Moment hierarchy for the spin-1 Heisenberg model on the hyperhoneycomb lattice, J = (1, 0.5)

Spins 1 sit on the infinite hyperhoneycomb lattice (the three-coordinated net (10,3)-b). Its 3D cell has four sites (A1 to A4), and A2(0,1,0) is A2 shifted by (0,1,0) cells. Each cell's six bonds form two symmetry classes:
class 1, J₁ = 1: A1–A4, A2–A3 (making dimers)
class 2, J₂ = 0.5: A1–A2, A1–A2(0,1,0), A3–A4(0,0,−1), A3–A4(1,0,−1) (making chains)
H = Σ J Sᵢ·Sⱼ counts each bond once, with ħ = 1. Bound the ground-state energy per site, e.

Bounds and proved ranges are rounded outwards (lower ends down, upper ends up), and a tiny safety margin can shift even round values. Gaps and percentages come from the printed numbers.

Let c₁, c₂ be the means of ⟨S·S⟩ over each class. Then e = 0.5 c₁ + 0.5 c₂. Squares give a first bound. Their four-spin terms cancel by S×S = iS, and an unbonded pair is given its extreme S·S.
Let S be A1's spin, and L₁ the spin of A4 and L₂ the sum over A2, A2(0,1,0). For U = −2.66 S − L₁ − 0.44 L₂ + iS×(L₁ + 0.44 L₂) and V = 2.66 + S·(L₁ + 0.44 L₂),
  0 ≤ U†·U + V² = 21.2268 + 12.96 S·L₁ + 6.4416 S·L₂ + 3L₁² + 2.64 L₁·L₂ + 0.5808 L₂².
On average S·L₁ = c₁, S·L₂ = 2c₂, L₁² = 2, L₁·L₂ ≤ 2 and L₂² ≤ 6, so 12.96 c₁ + 12.8832 c₂ ≥ −35.9916.
Multiplying by 0.03858 gives e ≥ −1.38856 + R, with the remainder R = 0.000004 c₁ + 0.00297 c₂ (rounded away from zero). Since c₁ ≥ −2 and c₂ ≥ −2, R ≥ −0.00595. So e ≥ −1.3946.

Any state bounds e from above. These repeat a unit along the given cell vectors, perhaps with commuting or disjoint gates on top, so that interval arithmetic can evaluate them on the infinite lattice.
optimized unit | repeated by | e ≤
four unentangled spins | (1,0,0) (0,1,0) (0,0,1) | −1 + 10⁻⁶
four spins with 6 commuting gates exp(−iθSᶻSᶻ), one a bond, in local axes | (1,0,0) (0,1,0) (0,0,1) | −1.2108
one 8-site cluster | (1,1,−2) (1,0,0) (0,1,0) | −1.1991
one 8-site cluster joined by two 3-site and one 2-site gate | (1,1,0) (1,0,−1) (1,−1,0) | −1.2380

The matrix ⟨P†Q⟩ over any list of operators is positive semidefinite in every state. A ground state averaged over symmetries keeps its energy, so entries can be equated under translations and 16 point operations, and many vanish or coincide by spin symmetries and time reversal. Optimizing over the remaining entries, or moments, is a semidefinite program, whose dual certificate is verified in interval arithmetic. The list is centred on A1, with 1 included, and reach is the sum of an operator's sites' distances from the centre, in bonds. For example, with A1, A4, A2 as sites 0 to 2, the matrix's real part, summed over components, includes
P \ Q | S₀ | S₁ | S₂ | iS₀×S₁ | iS₀×S₂
S₀ | 2 | c₁ | c₂ | −c₁ | −c₂
S₁ | c₁ | 2 | ⟨S₁·S₂⟩ | c₁ | 0
S₂ | c₂ | ⟨S₁·S₂⟩ | 2 | 0 | c₂
iS₀×S₁ | −c₁ | c₁ | 0 | 4 − c₁ − ⟨(S₀·S₁)²⟩ | 2⟨S₁·S₂⟩ − Re⟨(S₀·S₁)(S₀·S₂)⟩
iS₀×S₂ | −c₂ | 0 | c₂ | 2⟨S₁·S₂⟩ − Re⟨(S₀·S₁)(S₀·S₂)⟩ | 4 − c₂ − ⟨(S₀·S₂)²⟩

rung | operators added (how many) | moments | e ≥ | relative gap to −1.2380 | uncertified c₁, c₂ | seconds
1 | Sᵢ to reach 1 (4) | 4 | −2.0001 | 62% | −2.00, −2.00 | <0.1
2 | Sᵢ to reach 6 (140) | 205 | −2.0001 | 62% | −2.00, −2.00 | 0.2
3 | Sᵢ·Sⱼ on bonds to reach 5 (21) | 243 | −2.0001 | 62% | −2.00, −2.00 | 0.2
4 | Sᵢ×Sⱼ on bonds to reach 7 (45) | 413 | −1.3032 | 5.3% | −1.55, −1.05 | 0.6
5 | rank-2 SᵢSⱼ on bonds to reach 5 (21) | 413 | −1.3032 | 5.3% | −1.55, −1.05 | 0.6
6 | products of spins two steps apart to reach 4 (72) | 848 | −1.2860 | 3.9% | −1.52, −1.05 | 1
7 | three-spin products to reach 3 (36) | 1373 | −1.2783 | 3.3% | −1.53, −1.03 | 2
8 | Sᵢ to reach 7 (217); Sᵢ·Sⱼ on bonds to reach 13 (261); Sᵢ×Sⱼ on bonds to reach 11 (159); rank-2 SᵢSⱼ on bonds to reach 13 (261); products of spins two steps apart to reach 6 (162); three-spin products to reach 8 (120) | 6006 | −1.2746 | 3.0% | −1.53, −1.02 | 120
Rank 2 is the symmetric traceless part of the tensor product, and pairs two steps apart get all three products. Three-spin products live on connected triples, as Sᵢ(Sⱼ·Sₖ) and Sᵢ·(Sⱼ×Sₖ). The levels of a two-arm star require 2c₂ ≥ −3, but rungs 1, 2 and 3 have −4.00, −4.00 and −4.00. Rung 4 has −2.10.

Starting from rung 7's −1.2783, each group of operators is either dropped or extended by one shell, and the extensions' gains were used to choose rung 8:
operators | e ≥ if dropped | next reach (how many) | moments | e ≥ if extended
Sᵢ | −1.3139 | 7 (217) | 1720 | −1.2778
Sᵢ·Sⱼ on bonds | −1.2859 | 7 (45) | 1476 | −1.2783
Sᵢ×Sⱼ on bonds | −1.3101 | 9 (93) | 1697 | −1.2775
rank-2 SᵢSⱼ on bonds | −1.2783 | 7 (45) | 1476 | −1.2783
products of spins two steps apart | −1.2865 | 6 (162) | 1902 | −1.2774
three-spin products | −1.2860 | 5 (48) | 1518 | −1.2781
Dropping Sᵢ costs most, 0.0356 or 88% of that rung's gap.

Rung 8 raises the −1.3946 worked out above to −1.2746, with a separate certificate that isn't printed. So −1.2746 ≤ e ≤ −1.2380, which is 0.2380 to 0.2746 below the unentangled state's −1. Quantum Monte Carlo on 1024 sites at temperature 1/20 gives an uncertified −1.2551 ± 0.0002, 53% of the way from the lower bound to the upper. Minimizing and maximizing a mean under rung 7 and e ≤ −1.2380 bounds it too.
symmetry-averaged mean | rung 8, uncertified | best trial state | proved range
c₁ | −1.530 | −1.500 | −1.765 to −1.239
c₂ | −1.019 | −0.976 | −1.237 to −0.711
S·S on A1–A3 (2 steps) | 0.768 | not run | 0.517 to 0.932
S·S on A1–A1(0,1,0) (2 steps) | 0.689 | not run | 0.241 to 0.922
S·S on A1–A4(1,0,0) (3 steps) | −0.667 | not run | −0.991 to −0.176
S·S on A1–A4(0,0,−1) (3 steps) | −0.671 | not run | −0.976 to −0.178
S·S on A1–A1(1,0,0) (4 steps) | 0.650 | not run | not run

At other values of J₂, rung 7 and a state with commuting gates, its repeating unit and angles chosen afresh for each row, give these bounds, beside the rung's uncertified means:
J₂ | e ≥ | e ≤ | relative gap | c₁ | c₂ | S·S on A1–A3
−0.1 | −1.0068 | −0.8651 | 16% | −1.99 | 0.14 | −0.14
0.1 | −1.0072 | −0.8674 | 16% | −1.98 | −0.15 | 0.15
0.3 | −1.0962 | −1.0202 | 7.4% | −1.74 | −0.75 | 0.60
0.7 | −1.4970 | −1.4249 | 5.1% | −1.39 | −1.15 | 0.82
0.9 | −1.7338 | −1.6525 | 4.9% | −1.28 | −1.21 | 0.83
1.3 | −2.2356 | −2.1294 | 5.0% | −1.13 | −1.29 | 0.80